Order of two Bloch levels at Γ in a square lattice with plane group p4gm

A particle in the infinite continuum has H = −∇² + V, with

V = C₁ − 1.5 C₂ + 2.5 C₃
C₁ = cos 2x + cos 2y
C₂ = sin 2x sin y − sin x sin 2y
C₃ = cos 2x cos 2y

Lengths are in units of a/2π and energies of (2πħ/a)²/2m, for a square of side a. Reciprocal vectors G = (h, j) have integer entries, and |G|² = h² + j².

At Bloch vector k = (0, 0), sector A is odd under (x, y) → (−x + π, y + π) and (−y + π, −x + π). Sector B is even under (−x + π, y + π), and odd under (x + π, −y + π). Bound their lowest levels, E_A and E_B, and Δ = E_B − E_A.

Bounds are rounded outwards (lower ones down, upper ones up). Percentages, and bounds on Δ for this V, come from the printed numbers.

Term by term V ≥ −(1×2 + 1.5×2 + 2.5×1) = −7.5, and subdividing the cell proves V ≥ v = −3.19.

Sector A has symmetrized waves of kinetic energy 1, 5, 9, …, of which eight are needed.

function | kinetic energy t | mean square
f₁ = cos x + cos y | 1 | 1
f₂ = cos 2x cos y + cos x cos 2y | 5 | 1/2
f₃ = cos 3x + cos 3y | 9 | 1
f₄ = sin 3x sin y − sin x sin 3y | 10 | 1/2
f₅ = cos 3x cos 2y + cos 2x cos 3y | 13 | 1/2
f₆ = cos 4x cos y + cos x cos 4y | 17 | 1/2
f₇ = sin 4x sin 2y − sin 2x sin 4y | 20 | 1/2
f₈ = cos 4x cos 3y + cos 3x cos 4y | 25 | 1/2

C₁f₁ = (1/2) f₁ + f₂ + (1/2) f₃
C₂f₁ = (1/2) f₄
C₃f₁ = (1/2) f₂ + (1/2) f₅
Vf₁ = 0.5 f₁ + 2.25 f₂ + 0.5 f₃ − 0.75 f₄ + 1.25 f₅
C₁f₂ = (1/2) f₁ + (1/2) f₂ + (1/2) f₅ + (1/2) f₆
C₂f₂ = −(1/2) f₄ + (1/4) f₇
C₃f₂ = (1/4) f₁ + (1/4) f₃ + (1/4) f₆ + (1/4) f₈
Vf₂ = 1.125 f₁ + 0.5 f₂ + 0.625 f₃ + 0.75 f₄ + 0.5 f₅ + 1.125 f₆ − 0.375 f₇ + 0.625 f₈

So f₁ has energy θ = 1 + 0.5 = 1.5, and squared couplings (after normalization) w₂ = 2.25²/2 = 2.53125, w₃ = 0.5² = 0.25, w₄ = 0.75²/2 = 0.28125 and w₅ = 1.25²/2 = 0.78125. Orthogonal to f₁ and f₂, H ≥ t + v ≥ 9 − 3.19 = 5.81. So E = 0.78 is a lower bound if the Schur complement of H − E on f₁ and f₂ is nonnegative. Each other function lowers that by at most the product of its couplings over t + v − E, which leaves [[a, b], [b, c]], with
a = 0.72 − 0.25/5.03 − 0.28125/6.03 − 0.78125/9.03 ≥ 0.537
c = 2.36 − 0.390625/5.03 − 0.28125/6.03 − 0.125/9.03 − 0.6328125/13.03 − 0.0703125/16.03 − 0.1953125/21.03 ≥ 2.159
|b| = |1.125 − 0.3125/5.03 + 0.28125/6.03 − 0.3125/9.03| ≤ 1.075
As a > 0 and ac ≥ b², E_A ≥ 0.78. From above, f₁ + u f₂ has energy (1.5 + 2.25 u + 2.75 u²)/(1 + 0.5 u²), and u = −0.49 gives E_A ≤ 0.95.

Sector B starts at t = 1, 2, 4, …, of which twelve are needed.

function | t | mean square
g₁ = sin x | 1 | 1/2
g₂ = cos x sin y | 2 | 1/4
g₃ = sin 2y | 4 | 1/2
g₄ = sin 2x cos y | 5 | 1/4
g₅ = sin x cos 2y | 5 | 1/4
g₆ = cos 2x sin 2y | 8 | 1/4
g₇ = sin 3x | 9 | 1/2
g₈ = cos 3x sin y | 10 | 1/4
g₉ = cos x sin 3y | 10 | 1/4
g₁₀ = sin 3x cos 2y | 13 | 1/4
g₁₁ = sin 2x cos 3y | 13 | 1/4
g₁₂ = cos 3x sin 3y | 18 | 1/4

C₁g₁ = −(1/2) g₁ + g₅ + (1/2) g₇
C₂g₁ = (1/2) g₂ − (1/2) g₃ + (1/2) g₆ − (1/2) g₈
C₃g₁ = −(1/2) g₅ + (1/2) g₁₀
Vg₁ = −0.5 g₁ − 0.75 g₂ + 0.75 g₃ − 0.25 g₅ − 0.75 g₆ + 0.5 g₇ + 0.75 g₈ + 1.25 g₁₀
C₁g₂ = (1/2) g₈ + (1/2) g₉
C₂g₂ = (1/4) g₁ − (1/4) g₄ − (1/4) g₅ + (1/4) g₇ − (1/4) g₁₀ + (1/4) g₁₁
C₃g₂ = −(1/4) g₂ − (1/4) g₈ + (1/4) g₉ + (1/4) g₁₂
Vg₂ = −0.375 g₁ − 0.625 g₂ + 0.375 g₄ + 0.375 g₅ − 0.375 g₇ − 0.125 g₈ + 1.125 g₉ + 0.375 g₁₀ − 0.375 g₁₁ + 0.625 g₁₂

Here θ = 1 − 0.5 = 0.5, and w₂ = 0.75²/2 = 0.28125, w₃ = 0.75² = 0.5625, w₅ = 0.25²/2 = 0.03125, w₆ = 0.75²/2 = 0.28125, w₇ = 0.5² = 0.25, w₈ = 0.75²/2 = 0.28125 and w₁₀ = 1.25²/2 = 0.78125. Keeping g₁ and g₂, with E = −0.38 below 4 − 3.19:
a = 0.88 − 0.5625/1.19 − 0.03125/2.19 − 0.28125/5.19 − 0.25/6.19 − 0.28125/7.19 − 0.78125/10.19 ≥ 0.182
c = 0.8775 − 0.140625/2.19 − 0.140625/6.19 − 0.640625/7.19 − 0.140625/10.19 − 0.1953125/15.19 ≥ 0.674
|b| = |−0.375 + 0.046875/2.19 + 0.1875/6.19 + 0.046875/7.19 − 0.234375/10.19| ≤ 0.34
As a > 0 and ac ≥ b², E_B ≥ −0.38. From above, g₁ + u g₂ has energy (0.5 − 0.75 u + 0.6875 u²)/(1 + 0.5 u²), and u = 0.67 gives E_B ≤ 0.26.

So far −1.33 ≤ Δ ≤ −0.52, which already puts B lower. Now let P project on a sector's n functions of least kinetic energy, listed above or not. Ritz's upper bound ignores the rest. Schur's lower bound keeps the couplings to them, but lowers V to −3.19 among them. Aronszajn's lowers W = V + 3.19 ≥ 0 to WP(PWP)⁻¹PW, and also bounds the second level, which Temple's inequality needs.

sector | n | Ritz (upper) | Schur | Aronszajn | Temple | (upper − best lower)/splitting | time
A | 1 | 1.50 | −0.04 | 0.27 | −0.51 | 140% | 2 ms
A | 3 | 0.95 | 0.78 | 0.79 | 0.67 | 18% | 2 ms
A | 7 | 0.8272 | 0.8249 | 0.8249 | 0.8165 | 0.26% | 2 ms
A | 16 | 0.8252125 | 0.8252112 | 0.8252112 | 0.8251986 | 0.00015% | 2 ms
B | 1 | 0.50 | −1.39 | −1.26 | no bound | 201% | 2 ms
B | 3 | 0.13 | −0.15 | −0.11 | −1.97 | 27% | 2 ms
B | 7 | 0.07 | −0.10 | −0.08 | −1.15 | 17% | 3 ms
B | 17 | −0.0508 | −0.0522 | −0.0521 | −0.0760 | 0.15% | 4 ms
B | 40 | −0.0519936 | −0.0519950 | −0.0519950 | −0.0520502 | 0.00016% | 6 ms

Hence −0.8772075 ≤ Δ ≤ −0.8772048, and B is lower. Among all the levels at this k (uncertified), E_A is band 5 and E_B is shared by bands 2 and 3.

First-order perturbation theory gives Δ = −1. Second order gives 1.5 − 2.53125/4 − 0.25/8 − 0.28125/9 − 0.78125/12 ≈ 0.7396 for A, which is provably too low, by about 9.8% of |Δ|. For B it gives 0.5 − 0.28125/1 − 0.5625/3 − 0.03125/4 − 0.28125/7 − 0.25/8 − 0.28125/9 − 0.78125/12 ≈ −0.1443, which is provably too low, by about 11% of |Δ|.

By Hellmann–Feynman, ⟨C⟩ is a level's slope in that term's amplitude. The means in the converged states are uncertified, and the last column is proved.

term | mean in f₁ | in state A | in g₁ | in state B | Δ without the term
C₁ | 1/2 | 0.04 | −1/2 | −0.46 | [−0.394, −0.393]
C₂ | 0 | 0.09 | 0 | 0.52 | [−0.496, −0.495]
C₃ | 0 | −0.26 | 0 | −0.09 | [−1.37, −1.36]